The Lipkin–Meshkov–Glick model with 10 fermions: bounds from sums of squares

Ten fermions occupy two 10-fold levels a distance 15 apart, in the multiplet of largest quasi-spin. They have the pair-scattering term −(S₊² + S₋²)/2 and an exchange term −0.5 (S_x² + S_y²). On the 11 states of S = 5, with [S_x, S_y] = iS_z,
H = −1.5 S_x² + 0.5 S_y² + 15 S_z.
Bound the lowest eigenvalue E.

Bounds are rounded outwards (lower ones down, upper ones up). Gaps and percentages come from the printed numbers, unless stated otherwise.

A coherent state along the unit vector n has ⟨S_x²⟩ = 22.5 n_x² + 2.5, so ⟨H⟩ = −33.75 n_x² + 11.25 n_y² + 75 n_z − 2.5. At n = (0, 0, −1), E ≤ −77.50. At the unrounded minimum the curvatures of ⟨H⟩/S are 1.500 and 19.50, so harmonic fluctuations would lower its −77.500 by (√19.50 − √1.500)²/4, to −80.046 (uncertified). With m the projection on the unrounded best n, the states m = 4 and 3 lie 10.5 and 22.0 above m = 5, and |⟨5|H|3⟩| ≈ 6.71. Mixing m ≥ 3 gives E ≤ −79.384, m ≥ 1 gives E ≤ −79.662 and m ≥ −3 gives E ≤ −79.681.

Berezin–Lieb. H is an integral over coherent-state projectors, which resolve the identity, of a function found by S_x → 6 n_x and S_x² → 6·6.5 n_x² − 3. So E is at least that function's minimum on the sphere. The function is −58.5 n_x² + 19.5 n_y² + 90 n_z + 3. Adding 58.5 (n² − 1) and completing squares, E ≥ 3 − 58.5 − 45²/58.5 ≥ −90.12.

Real squares. Adding 1.5 times the Casimir S_x² + S_y² + S_z² = 30 gives H + 45 = 2 S_y² + 1.5 S_z² + 15 S_z. Completing each square, E ≥ −45 − 7.5²/1.5 ≥ −82.50. Equality would need the sharp values S_y = 0 and S_z = −5, against ΔS_x ΔS_y ≥ |⟨S_z⟩|/2 = 2.5.

Complex squares are positive too, and bring in the commutators:
A = 0.12 S_x − 0.5 iS_y, A†A = 0.0144 S_x² + 0.25 S_y² + 0.06 S_z,
B = 1.62 S_z + 7.25, B†B = 2.6244 S_z² + 23.49 S_z + 52.5625.
With 1.62 times the Casimir,
H + 48.6 = 0.12 S_x² + 2.12 S_y² + 1.62 S_z² + 15 S_z = A†A/0.12 + B†B/1.62 + r S_y² − 7.25²/1.62,
where r = 2.12 − 0.5²/0.12 ≈ 0.037 > 0. So E ≥ −48.6 − 7.25²/1.62 ≥ −81.05.

Diagonalization gives E ≤ −79.68117, which is about 2.18 below the best coherent state's −77.500. Gaps are shares of that 2.18. The ground state's unrounded moments give ⟨A†A/0.12⟩ ≈ 0.44, ⟨B†B/1.62⟩ ≈ 0.89 and ⟨r S_y²⟩ ≈ 0.038. The harmonic estimate is too low by 17%. The best sums of squares of polynomials of degree d in the spin give these bounds, beside the (uncertified) moments of their dual solutions. Each row has its own certificate, which isn't printed, so d = 1 can beat the rounded squares above.
d | operators | E ≥ | gap | ⟨S_x²⟩ | ⟨S_y²⟩ | ⟨S_z²⟩ | ⟨S_z⟩ | time
1 | 4 | −81.02637 | 62% | 9.43 | 0.53 | 20.04 | −4.48 | 10 ms
2 | 9 | −79.68170 | 0.024% | 5.67 | 1.03 | 23.30 | −4.78 | 50 ms
3 | 16 | −79.68118 | 0.00046% | 5.66 | 1.03 | 23.30 | −4.78 | 0.2 s
exact | – | −79.68118 | – | 5.66 | 1.03 | 23.30 | −4.78 | –

For other spins, with the linear terms multiplied by S/5, the energy, that scale and each method's gap are below. The row S = 5 uses the figures above, and the others unrounded ones.
S | E ≤ | scale | Berezin–Lieb | real squares | d = 1 | d = 2
5/2 | −20.81 | 0.820 | 809% | 205% | 110% | ≤0.01%
5 | −79.68 | 2.18 | 479% | 129% | 62% | 0.024%
10 | −310.31 | 5.31 | 328% | 88% | 38% | 0.045%
20 | −1222.27 | 12.3 | 249% | 63% | 25% | 0.058%